Is there a bond in the 13oδ state of LiH³⁺?

An electron in ℝ³ has H = −½Δ − 3/r_A − 1/r_B in atomic units, with A and B fixed R apart. In ξ = (r_A+r_B)/R and η = (r_B−r_A)/R, the level that becomes 13o in the united atom, 13oδ, has axial angular momentum m = 2, one node in ξ and 9 nodes in η. With its energy E(R), does W = E + 3/R have a well, or dip under its limit at infinite R?

Bounds are rounded outwards (lower ones down, upper ones up), with the well's depth rounded down and distances after "good to" up. The percentage comes from the printed numbers.

The levels 4dδ, 5fδ, … differ only in η nodes and never cross. At large R the first 9 go to A's n = 4 to 11 and B's n = 4, so 13oδ ends at −1/32 on A (in a tie B's state is lower, as it feels the larger neighbour), with n = 12 and parabolic numbers n₁ = 1, n₂ = 8. There W ≈ −1/32 + 2/R − 42/R² − 1208/R³ (uncertified), which repels at long range through the charges 1 and 2 of the fragments.

With E = −2p²/R², 2r_Ar_B(H−E) is the sum of X = −∂(ξ²−1)∂ + 4/(ξ²−1) + p²(ξ²−1) − 4Rξ on ξ > 1 and Y = −∂(1−η²)∂ + 4/(1−η²) + p²(1−η²) − 2Rη on |η| < 1. X's second eigenvalue α and Y's tenth β grow with p and cancel at the level, so 13oδ lies above a trial energy exactly when α + β > 0 there. On Laguerre and Legendre series, X and Y are diagonal plus a sum of squares. Dropping the squares beyond a cut gives exact floors under α and β, and zeroing the coefficients beyond it gives ceilings.
An uncertified scan of the curve suggests three distances, and their energies the trial value W = −0.02025, where p² = 1.5R + 0.010125R²:
R = 100, p² ≈ 251.25: α ≥ −300.70 and β ≥ 300.77, so α + β ≥ 0.07.
R = 120, p² ≈ 325.80: α ≤ −362.3 and β ≤ 362.2, so α + β ≤ −0.1.
R = 140, p² ≈ 408.45: α ≥ −423.6 and β ≥ 424.8, so α + β ≥ 1.2.
So W is under −0.02025 at 120 but above it at 100 and 140, and has a minimum between. Shorter cuts at N Laguerre and L Legendre terms show how many that takes:
N | L | W(100) ≥ | W(120) ≤ | W(140) ≥ | well? | time
4 | 19 | −0.022986 | −0.020106 | −0.040523 | undecided | 20 ms
4 | 21 | −0.020969 | −0.020221 | −0.032568 | undecided | 10 ms
4 | 24 | −0.020662 | −0.020252 | −0.021189 | undecided | 20 ms
5 | 27 | −0.020247 | −0.020279 | −0.020123 | yes | 20 ms
5 | 30 | −0.020247 | −0.020279 | −0.020079 | yes | 20 ms
6 | 30 | −0.020236 | −0.020280 | −0.020072 | yes | 20 ms

Closer triples narrow it. W(108) is at least 7.4×10⁻⁶ under W(106) and 8.8×10⁻⁶ under W(110). W(107.8) is at least 8.1×10⁻⁸ under W(107.6) and 8.6×10⁻⁸ under W(108). So a minimum lies within 0.2 of 107.8, where W ≤ −0.02043.

Here are more enclosures along 13oδ. The kinetic energy T, and W's slope, which the virial theorem gives as −(W+T)/R from unrounded values, are uncertified.
R | E | W + 1/32 | T | slope
65 | [−0.0562, −0.0561] | [0.0212, 0.0214] | 0.0520 | −0.00065
86 | [−0.05323, −0.05322] | [0.01290, 0.01292] | 0.0368 | −0.00021
108 | [−0.04821, −0.04820] | [0.01081, 0.01083] | 0.0203 | 8.4×10⁻⁷
143 | [−0.04105, −0.04104] | [0.01117, 0.01119] | 0.0200 | 1×10⁻⁷
170 | [−0.03893, −0.03892] | [0.00996, 0.00998] | 0.0289 | −4.5×10⁻⁵
270 | [−0.03561, −0.03560] | [0.00675, 0.00677] | 0.0305 | −2.2×10⁻⁵

To cover the gaps between these points, note that the product RE falls as R grows, with slope −T. So a floor under E at R keeps W ≥ −0.0207 inwards as far as (RE + 3)/(−0.0207):
E(143) ≥ −0.04105 gives RW ≥ −2.87015, good to 138.7.
E(138.7) ≥ −0.04171 gives RW ≥ −2.785177, good to 134.6.
E(134.6) ≥ −0.0424 gives RW ≥ −2.70704, good to 130.8.
E(130.8) ≥ −0.04308 gives RW ≥ −2.634864, good to 127.3.
E(127.3) ≥ −0.04375 gives RW ≥ −2.569375, good to 124.2.
E(124.2) ≥ −0.04438 gives RW ≥ −2.511996, good to 121.4.
E(121.4) ≥ −0.04498 gives RW ≥ −2.460572, good to 118.9.
E(118.9) ≥ −0.04553 gives RW ≥ −2.413517, good to 116.6.
E(116.6) ≥ −0.04607 gives RW ≥ −2.371762, good to 114.6.
E(114.6) ≥ −0.04655 gives RW ≥ −2.33463, good to 112.8.
In all, 26 steps reach 0, the shortest 1.3 long at R = 108. W ≥ −0.0205 takes 54 steps (0.8 s). W ≥ −0.02044 takes 147 steps (2.5 s).

So the least W for R ≤ 143 is in [−0.02044, −0.02043], a gap of 2.7% of the depth 0.000368 that comes next. Leaving the well outwards costs at least 0.000368 hartree, as W(143) ≥ −0.020062. Its bottom is at least 0.010 above −1/32, so this well is only metastable.